A one-dimensional complex A₂BC with contact forces

The real line holds two bosons A of mass 9 and charge −1, one particle B of mass 4 and charge −1 and one particle C of mass 4 and charge 6. H = Σpᵢ²/2mᵢ + Σgᵢⱼδ(xᵢ − xⱼ) over six pairs (ħ = 1), with the charges' products g(AA) = 1, g(AB) = 1, g(AC) = −6 and g(BC) = −6. Is A₂BC stable, and where is the bottom E of its spectrum?

Decimal bounds, including those on the margin of stability, are rounded outwards (lower ones down, upper ones up). Percentages come from the printed bounds.

A pair of reduced mass μ has the cusp exp(−κ|x|), with κ = −μg: κ(AA) = −1 × 9/2 = −9/2, κ(AB) = −1 × 36/13 = −36/13, κ(AC) = 6 × 36/13 = 216/13 and κ(BC) = 6 × 2 = 12. So AC is bound at −½ × 216/13 × 6 = −648/13 and BC is bound at −½ × 12 × 6 = −36.

Hall–Post: the internal kinetic energy is the sum of the pairs' relative ones with weights (mᵢ + mⱼ)/26, and each weight divides that pair's energy. Dropping the AA and AB repulsion leaves E ≥ −2 × (648/13)/(1/2) − 36/(4/13) = −4113/13 ≥ −316.3847.

Barta: E is at least the least Hψ/ψ of any positive ψ. The product ψ of the six cusps cancels every δ, and decays in each gap at the rate a = Σκ of the pairs spanning it. With vᵢ = −∂ᵢ ln ψ/mᵢ, the six orderings up to reflection have
ordering | a | v | Hψ/ψ = −Σ½mv² | probability
AABC | 243/26, 360/13, 588/13 | −27/26, −53/26, −57/13, 147/13 | −6561/1352 − 25281/1352 − 6498/169 − 43218/169 = −214785/676 | 0.0377
AACB | 243/26, 360/13, 84/13 | −27/26, −53/26, 69/13, 21/13 | −6561/1352 − 25281/1352 − 9522/169 − 882/169 = −57537/676 | 0.2638
ABAC | 243/26, 555/26, 588/13 | −27/26, −3, −69/26, 147/13 | −6561/1352 − 18 − 42849/1352 − 43218/169 = −209745/676 | 0.0489
ABCA | 243/26, 555/26, 243/26 | −27/26, −3, 3, 27/26 | −6561/1352 − 18 − 18 − 6561/1352 = −30897/676 | 0.2366
ACAB | 243/26, 555/26, 84/13 | −27/26, −3, 43/26, 21/13 | −6561/1352 − 18 − 16641/1352 − 882/169 = −27297/676 | 0.3423
BAAC | 84/13, 555/26, 588/13 | −21/13, −43/26, −69/26, 147/13 | −882/169 − 16641/1352 − 42849/1352 − 43218/169 = −206145/676 | 0.0707
The least value, in AABC, proves E ≥ −214785/676 ≥ −317.7293. The probabilities go as 1/Πa, and averaging with their unrounded values gives E ≤ −95.8015.

The v need not be a gradient. Squaring ∂ᵢ + mᵢvᵢ proves E ≥ −max Σ½mv² whenever the separation speeds of two neighbours, before and after their exchange, add up to at least −2g: −2 for AA, −2 for AB, 12 for AC and 12 for BC. The optimum rounds to this, with v reversed and negated in mirror images.
ordering | v | Σ½mv²
AABC | −0.26, −1.26, −3.88, 7.27 | 143.263
AACB | −1.69, −2.69, 4.5, 5.35 | 143.1599
ABAC | −0.58, −2.38, −1.76, 7.63 | 143.2156
ABCA | −2.43, −4.69, 1.31, 3.92 | 143.14525
ACAB | −3.93, −1.66, 3.15, 3.41 | 142.9207
BAAC | −0.83, −1.03, −2.03, 7.7 | 143.2759
In BAAC, for instance, BA has −0.2 − 1.8 = −2 with ABAC, AA has 2 × (−1) = −2 and AC has 9.73 + 2.27 = 12 with BACA. Hence E ≥ −143.2759.

For an upper bound, let the rate in a gap depend freely on the two groups that it separates: a = 19.9 for A–ABC, 12.7 for B–A₂C, 36.8 for C–A₂B, 32.2 for A₂–BC and 29.4 for AB–AC.
ordering | probability | v | Σ½mv² | contacts Σga
AABC | 0.0840 | −199/90, −41/30, −1.15, 9.2 | 202.3 | 19.9 + 32.2 − 220.8 = −168.7
AACB | 0.2433 | −199/90, −41/30, 4.875, 3.175 | 98.10 | 19.9 − 193.2 − 76.2 = −249.5
ABAC | 0.0920 | −199/90, −2.375, −37/45, 9.2 | 205.6 | 19.9 + 29.4 − 220.8 = −171.5
ABCA | 0.1701 | −199/90, −2.375, 2.375, 199/90 | 66.56 | 19.9 − 176.4 − 119.4 = −275.9
ACAB | 0.2665 | −199/90, −2.375, 167/90, 3.175 | 68.94 | −119.4 − 176.4 + 12.7 = −283.1
BAAC | 0.1441 | −3.175, −167/90, −37/45, 9.2 | 208.0 | 12.7 + 29.4 − 220.8 = −178.7
The unrounded entries give E ≤ −119.3425, and sums of 3, 8 and 24 such functions, with identical particles told apart and then symmetrized, give −122.0572, −124.5830 and −125.5837 (1.2 s).

Against E ≤ −125.5837, relative gaps are 152% for Hall–Post, 153% for Barta and 14% for the unrounded v, whose bound is −143.1610 (10 ms). Dropping the AA repulsion lowers that to −150.870. Dropping the AB repulsion lowers that to −156.327. Uncertified, the optimum's multipliers (and the trial state) give probability 0.187 (0.248) to ACAB, 0.199 (0.231) to AACB and 0.215 (0.168) to BAAC, the trial state's three likeliest orderings, while ⟨δ⟩ is 6.06 (9.81) for AA, 5.25 (7.44) for AB, 18.60 (17.13) for AC and 13.28 (11.75) for BC.

The same bound on the fragments gives thresholds of at least −107.9433 for B + A₂C, at least −88.0665 for A + ABC, −648/13 for AB + AC, −36 for A₂ + BC and 0 for C + A₂B. So A₂BC is stable, by at least 17.6404, or about 14% of |E|.